Delsarte–Yudin bounds for 123 particles on the sphere S³ with the Yukawa repulsion exp(−2.5r)/r

N = 123 classical particles lie on the unit sphere in ℝ⁴, and r is the chord between two. The energy E sums exp(−2.5r)/r over all 7503 pairs, and E₀ is its minimum.

Bounds are rounded outwards (lower ones down, upper ones up). Gaps come from the printed bounds, and shares of the gap are rounded so that they add up.

Write exp(−2.5r)/r as f(t), with t = x·y = 1 − r²/2. The zonal polynomials of S³ are P₁ = t, P₂ = (4t² − 1)/3, P₃ = 2t³ − t, P₄ = (16t⁴ − 12t² + 1)/5, P₅ = (16t⁵ − 16t³ + 3t)/3, P₆ = (64t⁶ − 80t⁴ + 24t² − 1)/7, … By the addition theorem, each structure factor S_k = 1 + (2/123) Σ_pairs P_k(t) is a sum of squares. For h = Σ c_k P_k,
E = 7564.5 c₀ − 61.5 h(1) + Σ_pairs (f − h) + 61.5 Σ_(k≥1) c_k S_k,
so E₀ ≥ 7564.5 c₀ − 61.5 h(1) if h ≤ f and c₁, c₂, … ≥ 0.

Where should h touch f? The uniform moments are ⟨t^j⟩ = 0, 1/4, 0, 1/8, 0, 5/64, 0, 7/128, 0, … If S₁ to S_m vanished, a particle's 122 partners would have Σ t^j = 123⟨t^j⟩ − 1 = −1, 119/4, −1, 115/8, −1, 551/64, −1, 733/128, −1, … up to j = m. Rule m, the Gauss or Radau quadrature for these sums, puts w partners at each root t of a polynomial. As f's derivatives are nonnegative, its Hermite interpolant there is an h ≤ f. Each has c_k ≥ 0, and proves E₀ ≥ 61.5 Σ w f. The last column is the rule's own 1 + Σ w P_(m+1)(t), which no real configuration can make negative. The table skips some m, and its entries are calculated from the unrounded t and w.
m | polynomial | t (w) | f(t) | lower bound | S_(m+1)
1 | 122t + 1 | −0.008 (122) | 0.02023 | 151 | −40
2 | (t + 1)(484t − 115) | −1 (24.23), 0.238 (97.77) | 0.003369, 0.03696 | 227 | −44
3 | 472t² + 12t − 115 | −0.506 (60.44), 0.481 (61.56) | 0.007514, 0.07688 | 318 | −23
4 | (t + 1)(690t² − 206t − 115) | −1 (8.58), −0.285 (67.46), 0.584 (45.96) | 0.003369, 0.01133, 0.1121 | 365.5 | −24
5 | 218t³ + 12t² − 105t − 2 | −0.713 (29.92), −0.019 (60.36), 0.677 (31.73) | 0.005286, 0.01974, 0.1666 | 408.0 | −15
7 | 1488t⁴ + 160t³ − 1056t² − 60t + 83 | −0.815 (16.27), −0.329 (42.91), 0.272 (43.92), 0.765 (18.89) | 0.004484, 0.01041, 0.04056, 0.2624 | 446.3 | −10
9 | 1088t⁵ + 240t⁴ − 992t³ − 144t² + 168t + 9 | −0.873 (9.43), −0.527 (28.58), −0.052 (39.08), 0.430 (31.39), 0.802 (13.52) | 0.004088, 0.007244, 0.01834, 0.06486, 0.3304 | 459.21 | −5.3
10 | (t + 1)(10176t⁵ − 880t⁴ − 8480t³ + 528t² + 1272t − 33) | −1 (1.17), −0.790 (14.25), −0.423 (29.99), 0.026 (35.99), 0.465 (28.02), 0.809 (12.57) | 0.003369, 0.004666, 0.008728, 0.02186, 0.07283, 0.3446 | 460.82 | −2.5
11 | 2048t⁶ + 1344t⁵ − 2000t⁴ − 1120t³ + 432t² + 168t − 11 | −0.928 (4.23), −0.710 (15.92), −0.363 (28.88), 0.058 (33.88), 0.476 (26.77), 0.810 (12.33) | 0.003757, 0.005311, 0.009764, 0.02357, 0.07560, 0.3483 | 461.148 | 5.0
At m = 12, the rule has a root outside (−1, 1). Rule 11 has S₁₃ = 9.2, S₁₄ = −4.3, S₁₅ = −3.8, S₁₆ = 2.8, S₁₇ = 0.030.

For an explicit h of degree 5, round the nodes to −0.7, −0.7, 0, 0, 0.7, 0.7 (doubled where h is tangent). Calculated unrounded and shown to 5 decimals, f's divided differences are
order 0: 0.0054, 0.0054, 0.02061, 0.02061, 0.18617, 0.18617
order 1: 0.00891, 0.02173, 0.04673, 0.23652, 0.91116
order 2: 0.01831, 0.03572, 0.27113, 0.96377
order 3: 0.02487, 0.16815, 0.98948
order 4: 0.10234, 0.58667
order 5: 0.34595
h = 0.0054 + 0.00891(t + 0.7) + 0.01831(t + 0.7)² + 0.02487(t + 0.7)²t + 0.10234(t + 0.7)²t² + 0.34595(t + 0.7)²t²(t − 0.7)
= 0.02061 + 0.04673t − 0.01538t² − 0.00137t³ + 0.34451t⁴ + 0.34595t⁵
= 0.05982 + 0.15416 P₁ + 0.18225 P₂ + 0.17229 P₃ + 0.10766 P₄ + 0.06487 P₅.
Here f − h = (t + 0.7)²t²(t − 0.7)² f⁽⁶⁾(ξ)/720 ≥ 0, h(1) = 0.741 and E₀ ≥ 406.

Rule 11 violates S₁₄ ≥ 0. Linear programs go further, with h ≤ f proved in interval arithmetic.
degree | k > 11 held at S_k ≈ 0 | nearest shells t (w) with w ≥ 0.01, uncertified | lower bound | next S_k ≤ −0.002 (k ≤ 32) | seconds
14 | 14 | 0.065 (33.16), 0.478 (26.55), 0.811 (12.3) | 461.178 | S₁₅ = −7.1 | 0.09
15 | 14, 15 | 0.102 (28.04), 0.483 (25.68), 0.811 (12.21) | 461.261 | S₁₆ = −5.2 | 0.1
16 | 14, 15, 16 | 0.177 (18.24), 0.491 (24.2), 0.812 (12.12) | 461.342 | S₁₇ = −4.3 | 0.1
17 | 14, 15, 16, 17 | 0.276 (13.14), 0.504 (21.51), 0.812 (12.01) | 461.416 | S₁₈ = −2.1 | 0.1
32 | 14, 15, 16, 17, 18, 19, 22, 23, 27, 28 | 0.338 (12.87), 0.515 (18.67), 0.812 (11.94) | 461.454 | – | 0.2

The best of 1000 numerical descents has, numerically, 64 kinds of site, with t from −1 to 0.868. Its verified energy gives 461.454 ≤ E₀ ≤ 461.932. Random positions average 654.4, so the correlation energy (the amount that the upper bound saves) is 192.5. Relative to the correlation energy, the gap is 162% at degree 1, 122% at 2, 75% at 3, 50% at 4, 28% at 5, 8.1% at 7, 1.4% at 9, 0.58% at 10, 0.41% at 11, 0.39% at 14, 0.35% at 15, 0.31% at 16, 0.27% at 17 and 0.25% at 32.

Of the remaining gap of 0.478, Σ (f − h) supplies 48.0% (all shares are uncertified, and from unrounded values). Here the trial's pairs are assigned to the relaxed optimum's nearest shell in t, for the first 7 of 11:
r | partners, relaxed | partners, trial | share of gap
0.612 | 11.9 | 12.16 | 44.7%
0.985 | 18.7 | 19.64 | 2.9%
1.151 | 12.9 | 12.7 | 0.1%
1.363 | 10.8 | 4.41 | under 0.1%
1.421 | 19.9 | 25.89 | under 0.1%
1.586 | 10.0 | 11.79 | under 0.1%
1.690 | 12.5 | 5.3 | under 0.1%
The S_k supply 52.0%, with 14.1% from those that the next table leaves out. Forbidding P_k at degree 32 adds the last column to the relative gap. A 0 means zero within the solvers' tolerance.
k | c_k | relaxed S_k | trial S_k | share of gap | loss
1 | 0.192 | 0 | 5.2×10⁻⁶ | under 0.1% | 211%
2 | 0.262 | 0 | 0.00013 | 0.4% | 145%
8 | 0.0608 | 0 | 0.0065 | 5.1% | 7.2%
9 | 0.0314 | 0 | 0.012 | 4.9% | 3.1%
10 | 0.0129 | 0 | 0.094 | 15.6% | 0.59%
11 | 0.00327 | 0 | 0.20 | 8.4% | 0.050%
12 | 0 | 8.1 | 7.9 | 0% | 0
13 | 0 | 1.3 | 0.68 | 0% | 0
14 | 0.00111 | 0 | 0.24 | 3.5% | 0.088%

No slack term can exceed the gap, so a ground state has every r ≥ 0.3 (by interval bounds on the last f − h; the trial's least is 0.513) and S₁ ≤ 0.478/(61.5c₁) ≤ 0.041, or |Σx| ≤ 2.3.